Density-matrix bounds for singlet H₂AlSiH as it twists about Al–Si, (6e, 7o)

The model geometry, chosen for the singlet, is Cs, with these bond lengths in Å: Al–Si 2.48; Al–H1, Al–H2 1.60; Si–H3 1.54. Angles: H1–Al–Si 121°, H3–Si–Al 87°. Dihedral: H1–Al–Si–H3 91°. From there the two halves turn rigidly about Al–Si, until the dihedral H1–Al–Si–H3 is θ = 0°, 30°, 60°, 90°, 120°, 150° and 180°. At each point H is the Coulomb Hamiltonian of 6 electrons in the 7 natural orbitals of a singlet CASSCF/cc-pVDZ solution, with 12 inner orbitals kept full. This finite model is defined by its integrals in double precision, and its lower bounds say nothing about the continuum.

Orbitals at 90° (main atomic weights; outer means beyond the valence shells):
1: σ(Al–Si, Si–H3); Si 3s 35%, Al 3p 20%, Si 3p 20%
2: σ(Si–H3); Si 3p 46%, H3 1s 39%
3: on Si; Si 3p 48%, Si 3s 47%
4: Si 3p
5: σ*(Si–H3); Si 3p 44%, H3 1s 31%
6: partly outer
7: σ*(Al–Si, Si–H3); Si 3p 24%, Si 3s 12%, Al 3p 12%, non-valence 27%

E(θ) is H's lowest singlet eigenvalue, in millihartree (mEh) from −532.509 hartree. The correlation energy will mean its depth below the restricted Hartree–Fock solution of H that is reached from Φ, the closed-shell determinant of these orbitals with most weight in that state. How do the lower bounds hold up along this path, and do MP2 or coupled cluster fall below them?

Energy bounds are rounded outwards (lower ones down, upper ones up), and MP2, CCSD and CCSD(T) energies towards E. The bounds' gaps, and the percentages that follow, come from the printed numbers.

⟨H⟩ is linear in the one- and two-electron density matrices (the moments), so its minimum under conditions that every state obeys is a lower bound, here certified in interval arithmetic. The minimizing moments are called the optimum. With annihilators a, occupations n = a†a and their total N, ⟨B†B⟩ ≥ 0 for any linear combination B of monomials aa (D), a†a† (Q) or a†a (G). For aaa (T1) or a†aa (T2), the three-electron terms cancel in ⟨B†B + BB†⟩ ≥ 0. The moments are spin-invariant, and obey the sum rules ⟨X(N − 6)⟩ = ⟨XS_z⟩ = 0 for X = 1 or a†a.

Full CI gives the trial state Ψ, which is numerically exact, so the gaps below are the lower bounds' own slack.
θ | natural occupations | weight of Φ | correlation energy | E ≤
0° | 1.99 1.97 1.90 0.07 0.04 0.02 0.02 | 0.93 | 57.6 | −49.022
30° | 1.99 1.97 1.90 0.07 0.04 0.02 0.02 | 0.93 | 57.9 | −51.701
60° | 1.99 1.97 1.90 0.07 0.04 0.02 0.02 | 0.93 | 58.4 | −56.688
90° | 1.99 1.97 1.91 0.07 0.04 0.02 0.02 | 0.93 | 58.6 | −59.068
120° | 1.99 1.97 1.90 0.07 0.04 0.02 0.02 | 0.93 | 58.5 | −56.968
150° | 1.99 1.97 1.90 0.07 0.04 0.02 0.02 | 0.93 | 58.0 | −52.026
180° | 1.99 1.97 1.90 0.07 0.04 0.02 0.02 | 0.93 | 57.6 | −49.027

Lower bounds, with each gap as a share of the correlation energy:
θ | DQ | DQG | DQG+T1 | DQG+T1+T2
0° | −166.2 (203%) | −60.20 (19%) | −52.20 (5.5%) | −49.208 (0.32%)
30° | −171.5 (207%) | −62.93 (19%) | −54.95 (5.6%) | −51.896 (0.34%)
60° | −179.7 (211%) | −67.86 (19%) | −59.98 (5.6%) | −56.892 (0.35%)
90° | −182.9 (211%) | −70.16 (19%) | −62.35 (5.6%) | −59.274 (0.35%)
120° | −180.1 (210%) | −68.13 (19%) | −60.26 (5.6%) | −57.172 (0.35%)
150° | −172.1 (207%) | −63.26 (19%) | −55.28 (5.6%) | −52.222 (0.34%)
180° | −166.2 (203%) | −60.21 (19%) | −52.20 (5.5%) | −49.213 (0.32%)
mean seconds | 0.1 | 0.2 | 0.5 | 4.6

Next is the DQG optimum, uncertified. An eigenvalue is the least value of a condition's mean square over B with coefficients of norm 1 (– if above −10⁻⁵).
θ | DQG gap | largest difference from Ψ's occupations | T1 eigenvalue | T2 eigenvalue | gap closed by T1
0° | 11.178 | 0.013 | −0.0097 | −0.013 | 72%
30° | 11.229 | 0.013 | −0.0097 | −0.013 | 71%
60° | 11.172 | 0.013 | −0.0096 | −0.013 | 71%
90° | 11.092 | 0.013 | −0.0096 | −0.013 | 70%
120° | 11.162 | 0.013 | −0.0096 | −0.013 | 71%
150° | 11.234 | 0.013 | −0.0097 | −0.013 | 71%
180° | 11.183 | 0.013 | −0.0097 | −0.013 | 72%

At 0°, Ψ has the leading weights |2220000⟩ 0.930, |2202000⟩ 0.034, |2020200⟩ 0.0060 (digits are occupations of that point's natural orbitals, in order). The DQG optimum violates T2, for example on orbitals 1 [σ(Al–Si, Si–H3)] and 3 [on Si]. Take B₁ = a†₃↓a₃↑a₁↑ and B₂ = a†₁↓a₃↑a₁↑ (braces are anticommutators).
rounded mean of | Ψ | DQG
{B₁†, B₁} = n₁↑n₃↑(1−n₃↓) + (1−n₁↑)(1−n₃↑)n₃↓ = n₃↓ + n₁↑n₃↑ − n₁↑n₃↓ − n₃↑n₃↓ | 0.0043 | 0.0051
{B₂†, B₂} = n₁↑(1−n₁↓)n₃↑ + (1−n₁↑)n₁↓(1−n₃↑) | 0.0027 | 0.0010
{B₁†, B₂} = −[n₁↑n₃↑ − (1−n₁↑)(1−n₃↑)]a†₁↓a₃↓ = (1 − n₁↑ − n₃↑)a†₁↓a₃↓ | 0.0022 | 0.0047
In the last column the cross term's size exceeds the Cauchy–Schwarz limit √(0.0051×0.0010) = 0.0023. For B = B₁ − B₂, ⟨B†B + BB†⟩ = 0.0051 + 0.0010 − 2×0.0047 = −0.0033, against 0.0026 in Ψ. Alone, this 2×2 block, the better of two tried, gives E ≥ −59.89, closing 2.8% of the gap.

At 90°, Ψ has the leading weights |2220000⟩ 0.929, |2202000⟩ 0.031, |2020200⟩ 0.0061. The DQG optimum violates T2, for example on orbitals 1 [σ(Al–Si, Si–H3)] and 3 [on Si]. Take B₁ = a†₃↓a₃↑a₁↑ and B₂ = a†₁↓a₃↑a₁↑.
rounded mean of | Ψ | DQG
{B₁†, B₁} = n₁↑n₃↑(1−n₃↓) + (1−n₁↑)(1−n₃↑)n₃↓ = n₃↓ + n₁↑n₃↑ − n₁↑n₃↓ − n₃↑n₃↓ | 0.0046 | 0.0053
{B₂†, B₂} = n₁↑(1−n₁↓)n₃↑ + (1−n₁↑)n₁↓(1−n₃↑) | 0.0027 | 0.0007
{B₁†, B₂} = −[n₁↑n₃↑ − (1−n₁↑)(1−n₃↑)]a†₁↓a₃↓ = (1 − n₁↑ − n₃↑)a†₁↓a₃↓ | 0.0024 | 0.0045
In the last column the cross term's size exceeds the Cauchy–Schwarz limit √(0.0053×0.0007) = 0.0019. For B = B₁ − B₂, ⟨B†B + BB†⟩ = 0.0053 + 0.0007 − 2×0.0045 = −0.0030, against 0.0025 in Ψ. Alone, this 2×2 block gives E ≥ −69.86, closing 2.7% of the gap.

That optimum also violates T1, for example on orbitals 1 [σ(Al–Si, Si–H3)], 3 [on Si], 4 [Si 3p] and 7 [σ*(Al–Si, Si–H3)]. Take B₁ = a₇↑a₄↑a₃↓ and B₂ = a₇↑a₄↑a₁↓.
rounded mean of | Ψ | DQG
{B₁†, B₁} = n₃↓n₄↑n₇↑ + (1−n₃↓)(1−n₄↑)(1−n₇↑) = 1 − n₃↓ − n₄↑ − n₇↑ + n₃↓n₄↑ + n₃↓n₇↑ + n₄↑n₇↑ | 0.0127 | 0.0134
{B₂†, B₂} = n₁↓n₄↑n₇↑ + (1−n₁↓)(1−n₄↑)(1−n₇↑) | 0.0037 | 0.0008
{B₁†, B₂} = [n₄↑n₇↑ − (1−n₄↑)(1−n₇↑)]a†₃↓a₁↓ = −(1 − n₄↑ − n₇↑)a†₃↓a₁↓ | 0.0042 | 0.0064
In the last column the cross term's size exceeds the Cauchy–Schwarz limit √(0.0134×0.0008) = 0.0033. For B = B₁ − 2B₂, ⟨B†B + BB†⟩ = 0.0134 + 4×0.0008 − 4×0.0064 = −0.0090, against 0.0107 in Ψ. Alone, this 2×2 block gives E ≥ −70.08, closing 0.7% of the gap.

At 150°, where the DQG gap is largest in mEh, Ψ has the leading weights |2220000⟩ 0.929, |2202000⟩ 0.032, |2020200⟩ 0.0060. The DQG optimum violates T2, for example on orbitals 1 [σ(Al–Si, Si–H3)] and 3 [on Si]. Take B₁ = a†₃↓a₃↑a₁↑ and B₂ = a†₁↓a₃↑a₁↑.
rounded mean of | Ψ | DQG
{B₁†, B₁} = n₁↑n₃↑(1−n₃↓) + (1−n₁↑)(1−n₃↑)n₃↓ = n₃↓ + n₁↑n₃↑ − n₁↑n₃↓ − n₃↑n₃↓ | 0.0044 | 0.0051
{B₂†, B₂} = n₁↑(1−n₁↓)n₃↑ + (1−n₁↑)n₁↓(1−n₃↑) | 0.0027 | 0.0010
{B₁†, B₂} = −[n₁↑n₃↑ − (1−n₁↑)(1−n₃↑)]a†₁↓a₃↓ = (1 − n₁↑ − n₃↑)a†₁↓a₃↓ | −0.0023 | −0.0046
In the last column the cross term's size exceeds the Cauchy–Schwarz limit √(0.0051×0.0010) = 0.0023. For B = B₁ + B₂, ⟨B†B + BB†⟩ = 0.0051 + 0.0010 − 2×0.0046 = −0.0031, against 0.0025 in Ψ. Alone, this 2×2 block gives E ≥ −62.98, closing 2.5% of the gap.

That optimum also violates T1, for example on orbitals 1 [σ(Al–Si, Si–H3)], 2 [σ(Si–H3)], 5 [σ*(Si–H3)] and 6, 7 [partly outer]. Take B₁ = a₇↑a₆↓a₅↑ and B₂ = a₇↑a₂↑a₁↓.
rounded mean of | Ψ | DQG
{B₁†, B₁} = n₅↑n₆↓n₇↑ + (1−n₅↑)(1−n₆↓)(1−n₇↑) = 1 − n₅↑ − n₆↓ − n₇↑ + n₅↑n₆↓ + n₅↑n₇↑ + n₆↓n₇↑ | 0.9673 | 0.9671
{B₂†, B₂} = n₁↓n₂↑n₇↑ + (1−n₁↓)(1−n₂↑)(1−n₇↑) | 0.0032 | −0.0002
{B₁†, B₂} = [n₇↑ + (1−n₇↑)]a†₅↑a†₆↓a₂↑a₁↓ = a†₅↑a†₆↓a₂↑a₁↓ | −0.0298 | −0.0433
The last column's −0.0002 for B₂ is already impossible, and the cross term makes it worse. For B = B₁ + 14B₂, ⟨B†B + BB†⟩ = 0.9671 − 196×0.0002 − 28×0.0433 = −0.2845, against 0.7601 in Ψ. Alone, this 2×2 block gives E ≥ −63.14, closing 1.1% of the gap.

MP2, CCSD (iterated from the CISD amplitudes) and CCSD(T) are floating-point values for the same H, on the restricted Hartree–Fock solution that Φ relaxes to.
θ | HOMO–LUMO gap (hartree) | MP2 | CCSD | CCSD(T)
0° | 0.43 | −28.7 | −48.41 | −48.81
30° | 0.43 | −31.4 | −51.09 | −51.48
60° | 0.44 | −36.5 | −56.06 | −56.47
90° | 0.44 | −38.9 | −58.44 | −58.85
120° | 0.44 | −36.7 | −56.34 | −56.75
150° | 0.43 | −31.7 | −51.41 | −51.81
180° | 0.43 | −28.8 | −48.42 | −48.81
All the values shown lie above the upper bounds, and so above E.

One point's lower bound and another's upper bound enclose E(0°) − E(90°), which the trial energies put at 10.046.
conditions | at least | at most | width over that
DQG | −60.20 − (−59.068) = −1.132 | −49.022 − (−70.16) = 21.138 | 222%
DQG+T1 | −52.20 − (−59.068) = 6.868 | −49.022 − (−62.35) = 13.328 | 64%
DQG+T1+T2 | −49.208 − (−59.068) = 9.86 | −49.022 − (−59.274) = 10.252 | 3.9%
DQG+T1+T2 proves that 90° is the lowest of these points in this orbital space, whereas DQG+T1 cannot rule out 60° or 120°.